Bounds on ground-state correlations in the attractive Hubbard model on a branched chain with three sites per cell at n = 1

Spin-½ electrons move on an infinite one-dimensional lattice with sites A, B and C in each cell. Each cell's bonds, with the far end's cell offset in brackets, are of two types:
  α: A–C, B–C
  β: C–C(1)
Coordination numbers are 1 for A and B, and 4 for C.

  H = −Σ_bonds t T_ij + Σ_sites (U/2) q_i²,

with T_ij = Σ_σ (c†_iσ c_jσ + h.c.) and q_i = n_i − 1. Here t = 1 and U = −4. There is n = 1 electron per site, and e is the ground-state energy per site. What can be proved about ⟨q(C0)²⟩ and ⟨S(A0)·S(C0)⟩, with S_i the spin at i, and about other local means, in any ground state averaged over the translations and point symmetries of H? Sites are named by position, so B1 is site B of cell 1.

Bounds and proved ranges are rounded outwards (lower ends down, upper ends up). Percentages and ratios come from the printed numbers.

Averaging also over spin rotations and the particle–hole symmetry changes none of the means bounded here. The state's expectation values (moments) have the given density, and obey four more kinds of constraint. Minimizing and maximizing a mean over all symmetric moments that do so is a semidefinite program, whose dual certifies the range.

Positivity: ⟨O†O⟩ ≥ 0 for every O on one bond, and for all linear combinations of the following. Operators are taken from windows: those of radius 0 to 3, counted in bonds, around the sites C0 C1 hold 2, 8, 14 and 20 sites. The largest supplies c_i; b_i. That of radius 2 supplies S_i; {n_i, n_i²}; c_i c_i; c†_i c_j; c_i c_j; q_i c_j; S_i c_j; c†_i c_j c_j; S_i S_j. Here a pair i, j is a bond; b_iσ = (2n_i,−σ − 1)c_iσ. Adjoints and all spin components are included. Positivity is also imposed for all O on the sites A0 B0 C0 C1. These involve 834 moments and give e ≥ −2.5173.

Energy: a ground state lies below every trial state. Uncorrelated sites, filled at random so as to minimize just the on-site terms, have energy −2. A BCS state (on-site pair amplitudes up to 0.45) gives e ≤ −2.4427. Matrix-product states of bond dimension 16, 40 and 100 give e ≤ −2.5038, −2.5062 and −2.5064. So the moments' energy is held below −2.5064.

Stationarity: ⟨[H, O]⟩ = 0 for every number-conserving O. A search among O of low degree gave 24 independent equations with no new moments, raising the bound to −2.5168. Examples follow. We write P_ij = c†_i↑ c†_i↓ c_j↓ c_j↑ + h.c., X_ij = Σ_σ (c†_iσ c_jσ + h.c.)(n_i,−σ − ½), Y_ij = Σ_σ (c†_iσ c_jσ + h.c.)(n_i,−σ − n_j,−σ)², S_ij = ½ c†_i σ c_j + h.c. (σ being the Pauli matrices) and R_kij = c†_k↑ c†_k↓ (c_i↓ c_j↑ + c_j↓ c_i↑) + h.c.
O = Σ_σ (n_i,−σ − ½) c†_iσ c_jσ − h.c., with i = C0, j = A0, gives after merging equivalent terms
  −1 + 2⟨q(C0)²⟩ − ⟨q(A0) q(C0)⟩ + 4⟨S(A0)·S(C0)⟩ + 2⟨P(A0,C0)⟩ − 2⟨Y(A0,C0)⟩ − 0.5⟨q(C0) T(A0,B0)⟩ + 2⟨S(C0)·S(A0,B0)⟩ + ⟨R(C0,A0,B0)⟩ − ⟨q(C0) T(A0,C1)⟩ + 4⟨S(C0)·S(A0,C1)⟩ + 2⟨R(C0,A0,C1)⟩ = 0.
From the best trial state's unrounded means these terms are about −1.00000, 1.47054, 0.42976, −0.25348, 0.85528, −1.64298, 0.10091, −0.25346, 0.20250, 0.15052, −0.36196 and 0.30230, with sum −0.00007. Without stationarity, the moments found at the lowest and highest ⟨q(C0)²⟩ make it −0.43 and 0.52.
O = Σ_σ (n_i,−σ − ½) c†_iσ c_jσ − h.c., with i = C2, j = C1, gives after merging equivalent terms
  −1 + 2⟨q(C1)²⟩ + 2⟨X(C2,A1)⟩ − ⟨q(C1) q(C2)⟩ + 4⟨S(C1)·S(C2)⟩ + 2⟨P(C1,C2)⟩ − 2⟨Y(C1,C2)⟩ + ⟨X(C0,C2)⟩ − ⟨q(C2) T(C1,A2)⟩ + 4⟨S(C2)·S(C1,A2)⟩ + 2⟨R(C2,C1,A2)⟩ − 0.5⟨q(C2) T(C1,C3)⟩ + 2⟨S(C2)·S(C1,C3)⟩ + ⟨R(C2,C1,C3)⟩ = 0.
From the best trial state's unrounded means these terms are about −1.00, 1.47, −0.09, 0.14, −0.11, 0.27, −0.79, −0.02, 0.15, −0.36, 0.30, 0.05, −0.11 and 0.10, which cancel to two decimals. Without stationarity, the moments found at the lowest and highest ⟨q(C0)²⟩ make it −0.43 and 0.48.
O = Σ_σ (n_i,−σ − ½) c†_iσ c_jσ − h.c., with i = A0, j = C0, gives after merging equivalent terms
  −1 + 2⟨q(A0)²⟩ + ⟨X(A0,B0)⟩ − ⟨q(A0) q(C0)⟩ + 4⟨S(A0)·S(C0)⟩ + 2⟨P(A0,C0)⟩ − 2⟨Y(A0,C0)⟩ + 2⟨X(A0,C1)⟩ = 0.
From the best trial state's unrounded means these terms are about −1.000, 1.776, −0.101, 0.430, −0.253, 0.855, −1.643 and −0.064, which cancel to three decimals. Without stationarity, the moments found at the lowest and highest ⟨q(C0)²⟩ make it −0.30 and 0.36.

Stability: the state is a ground state of H − μN for some chemical potential μ, so ⟨O†[H − μN, O]⟩ ≥ 0. This is imposed for linear combinations of one-site operators from the window of radius 2. Particle–hole symmetry allows μ = 0, so they may add or remove particles. For Hermitian O it is the sum rule ⟨[O, [H, O]]⟩ ≥ 0:
  O = q(C0) gives 2⟨T(A0,C0)⟩ + 2⟨T(C0,C1)⟩ ≥ 0.

The table has the proved ranges as constraints are added, and then as some are weakened again.
constraints | ⟨q(C0)²⟩ | ⟨S(A0)·S(C0)⟩ | seconds
single bonds and energy | 0.2508 to 0.9812 | −0.5099 to 0.0283 | <0.1
positivity and energy | 0.6704 to 0.7993 | −0.0832 to −0.0415 | 7
+ stationarity | 0.7105 to 0.7496 | −0.0673 to −0.0552 | 7
+ stability | 0.7107 to 0.7492 | −0.0672 to −0.0552 | 7
all four, with the mean-field ceiling −2.4427 | 0.6329 to 0.7859 | −0.0795 to −0.0353 | 7
no energy ceiling | 0.5763 to 0.9483 | −0.0813 to 0.0010 | 7
no energy ceiling and no stability | 0.0000 to 1.0000 | −0.3783 to 0.2500 | 5
For ⟨q(C0)²⟩, stationarity narrows the range by 70%, and stability then narrows it by 1.5%. With no ceiling it is 9.7 times as wide, and there stability cuts 63% of the range. For ⟨S(A0)·S(C0)⟩, stationarity narrows the range by 71%. With no ceiling it is 6.9 times as wide, and there stability cuts 87% of the range.

With all constraints, the proved ranges are these, beside uncertified values.
mean | bonds apart | proved range | best trial state | mean field
⟨q(C0)²⟩ | 0 | 0.7107 to 0.7492 | 0.7353 | 0.6936
⟨q(A0)²⟩ | 0 | 0.879 to 0.904 | 0.888 | 0.898
⟨T(A0,C0)⟩ | 1 | 0.861 to 0.994 | 0.957 | 0.832
⟨T(C0,C1)⟩ | 1 | 0.516 to 0.725 | 0.583 | 0.687
⟨S(A0)·S(C0)⟩ | 1 | −0.0672 to −0.0552 | −0.0634 | −0.0649
⟨S(C0)·S(C1)⟩ | 1 | −0.048 to −0.017 | −0.028 | −0.044
⟨S(A0)·S(C1)⟩ | 2 | −0.009 to 0.002 | −0.003 | −0.002
⟨S(C0)·S(C2)⟩ | 2 | −0.033 to 0.031 | −0.001 | −0.001
⟨S(A0)·S(B0)⟩ | 2 | −0.0132 to −0.0049 | −0.0082 | −0.0044
⟨q(C0) q(C1)⟩ | 1 | −0.384 to 0.096 | −0.138 | −0.059
⟨q(A0) q(C0)⟩ | 1 | −0.581 to −0.235 | −0.430 | −0.086
⟨q(A0) q(C1)⟩ | 2 | −0.322 to 0.475 | 0.130 | 0.003
⟨q(C0) q(C2)⟩ | 2 | −0.379 to 0.406 | 0.038 | 0.001
⟨q(A0) q(B0)⟩ | 2 | −0.352 to 0.659 | 0.266 | 0.006
⟨P(A0,C0)⟩ | 1 | 0.295 to 0.492 | 0.428 | 0.364
⟨P(C0,C1)⟩ | 1 | −0.008 to 0.313 | 0.136 | 0.253

The sign of the spin correlation is antiferromagnetic for ⟨S(A0)·S(C0)⟩, ⟨S(C0)·S(C1)⟩ and ⟨S(A0)·S(B0)⟩, and left open for ⟨S(A0)·S(C1)⟩ and ⟨S(C0)·S(C2)⟩. The ranges prove, for instance, ⟨q(A0)²⟩ > ⟨q(C0)²⟩, ⟨T(A0,C0)⟩ > ⟨T(C0,C1)⟩ and ⟨S(C0)·S(C1)⟩ > ⟨S(A0)·S(C0)⟩. They exclude the mean-field value of ⟨q(C0)²⟩, ⟨T(A0,C0)⟩, ⟨S(A0)·S(B0)⟩ and ⟨q(A0) q(C0)⟩. The energy itself is known to 2.1% of the 0.5064 gained over the uncorrelated sites: −2.5168 ≤ e ≤ −2.5064.